The best order of 6 unequal ions in a linear harmonic trap

6 classical particles move on the x axis: 3 of kind A (charge q = 1, trap energy 2x²), 1 of kind B (charge q = 2, trap energy x²) and 2 of kind C (charge q = 4, trap energy 1.5x²). A pair at distance r adds qq′/r. Find the order in the ground state, and enclose its energy E₀.

Bounds, including the cost of other orders, are rounded outwards (lower ones down, upper ones up), and the closest rival's energy down and its slack up. Percentages come from the printed bounds.

Clusters first. Write each trap energy as kx²/2. The k total 20, so Lagrange's identity bounds the trap energy below by Σ_pairs kk′r²/40, and each pair can be minimized alone.
pair | number | energy | best r | minimum
AA | 3 | (2/5)r² + 1/r | 1.077 | 1.3925
AB | 3 | (1/5)r² + 2/r | 1.71 | 1.7544
AC | 6 | (3/10)r² + 4/r | 1.882 | 3.1880
BC | 2 | (3/20)r² + 8/r | 2.988 | 4.0166
CC | 1 | (9/40)r² + 16/r | 3.288 | 7.2986
So E₀ ≥ 43.90. The sum of a triple's three such pair energies has the minimum (certified as below) AAA 4.661 (×1), AAB 5.182 (×3), AAC 8.161 (×6), BAC 9.033 (×6), CAC 13.737 (×3), CBC 16.710 (×1). Each pair lies in 4 triples, and dividing the total by 4 gives E₀ ≥ 45.32. The 15 clusters of 4, divided by 6, give 47.10. The 6 clusters of 5, divided by 4, give 49.11.

In a fixed order each pair energy is convex in x′ − x, so it lies above its tangent at trial positions, a constant force qq′/r². The particles then decouple. With G the net force on one from the others, minimizing kx²/2 − Gx gives E ≥ E_trial − Σ (kx − G)²/(2k) for that whole order. Take CAAABC at −2.04, −0.77, −0.24, 0.27, 1.01, 2.36. For each later particle, a row gives the distance, the pair energy and the force on that particle.
C₁ | 1.27, 3.14961, 2.48 | 1.8, 2.22222, 1.2346 | 2.31, 1.7316, 0.7496 | 3.05, 2.62295, 0.86 | 4.4, 3.63636, 0.8264
A₂ | 0.53, 1.88679, 3.56 | 1.04, 0.96154, 0.9246 | 1.78, 1.1236, 0.6312 | 3.13, 1.27796, 0.4083
A₃ | 0.51, 1.96078, 3.8447 | 1.25, 1.6, 1.28 | 2.6, 1.53846, 0.5917
A₄ | 0.74, 2.7027, 3.6523 | 2.09, 1.91388, 0.9157
B₅ | 1.35, 5.92593, 4.3896
particle | G | kx | slack
C₁ | −6.1506 | −6.12 | 0.00016
A₂ | −3.0441 | −3.08 | 0.00016
A₃ | −0.9218 | −0.96 | 0.00018
A₄ | 0.9509 | 1.08 | 0.0021
B₅ | 2.0339 | 2.02 | 4.8×10⁻⁵
C₆ | 7.1317 | 7.08 | 0.00045
The rows' pair energies sum to 13.36274 + 5.24989 + 5.09924 + 4.61658 + 5.92593, and the trap adds 17.06370. The minimum for CAAABC is therefore in [51.3149, 51.3181].

trial for CAAABC | lower | upper | gap/E₀
equal spacing 0.9 from −2.15, matched to the equilibrium | 20 | 56 | 70%
equilibrium rounded to 0.1 | 50.67 | 51.40 | 1.4%
equilibrium rounded to 0.01 | 51.3149 | 51.3181 | 0.0062%
equilibrium rounded to 0.001 | 51.317611 | 51.317660 | 9.5×10⁻⁵%
Measured from the final upper bound, the cluster bounds leave 14%, 12%, 8.2% and 4.3%.

The closest rival, BCAAAC, taken at −2.66, −1.28, −0.27, 0.24, 0.78, 2.06, has the unbalanced forces 0.003, 0.011, −0.137, 0.217, −0.113, −0.001, so it can't go below its energy less its slack, 52.104 − 0.010 = 52.094. Certifying all 30 orders (up to reflection) at their equilibria, in interval arithmetic, took 0.06 s. The table has the lowest 14 and the highest two.
rank | order | spacings | E, at least
1 | CAAABC | 1.27, 0.53, 0.51, 0.74, 1.35 | 51.317653
2 | BCAAAC | 1.38, 1.01, 0.52, 0.53, 1.28 | 52.104
3 | CAABAC | 1.27, 0.52, 0.64, 0.64, 1.26 | 52.80
4 | BAAACC | 1.07, 0.53, 0.50, 0.92, 1.64 | 54.38
5 | BACAAC | 1.08, 0.81, 0.85, 0.53, 1.29 | 55.48
6 | BAACAC | 1.07, 0.53, 0.81, 0.84, 1.31 | 56.16
7 | ACAABC | 0.79, 0.92, 0.51, 0.75, 1.35 | 57.87
8 | ABAACC | 0.61, 0.71, 0.50, 0.92, 1.63 | 58.74
9 | ACAACB | 0.79, 0.93, 0.52, 1.02, 1.36 | 58.75
10 | ACABAC | 0.78, 0.92, 0.65, 0.62, 1.26 | 59.67
11 | ACBAAC | 0.76, 1.06, 0.62, 0.51, 1.27 | 60.04
12 | ABCAAC | 0.57, 1.04, 0.83, 0.53, 1.29 | 60.62
13 | AABACC | 0.52, 0.57, 0.65, 0.93, 1.62 | 60.72
14 | AACABC | 0.53, 0.76, 0.85, 0.77, 1.33 | 60.75
29 | AABCCA | 0.50, 0.54, 0.97, 1.29, 0.73 | 71.58
30 | AACCBA | 0.51, 0.72, 1.26, 1.00, 0.55 | 71.94
The first equilibrium's energy is at most 51.317654. So 51.317653 ≤ E₀ ≤ 51.317654, and the ground state is CAAABC. Any inequivalent order costs at least 0.78 more, about 1.5% of E₀.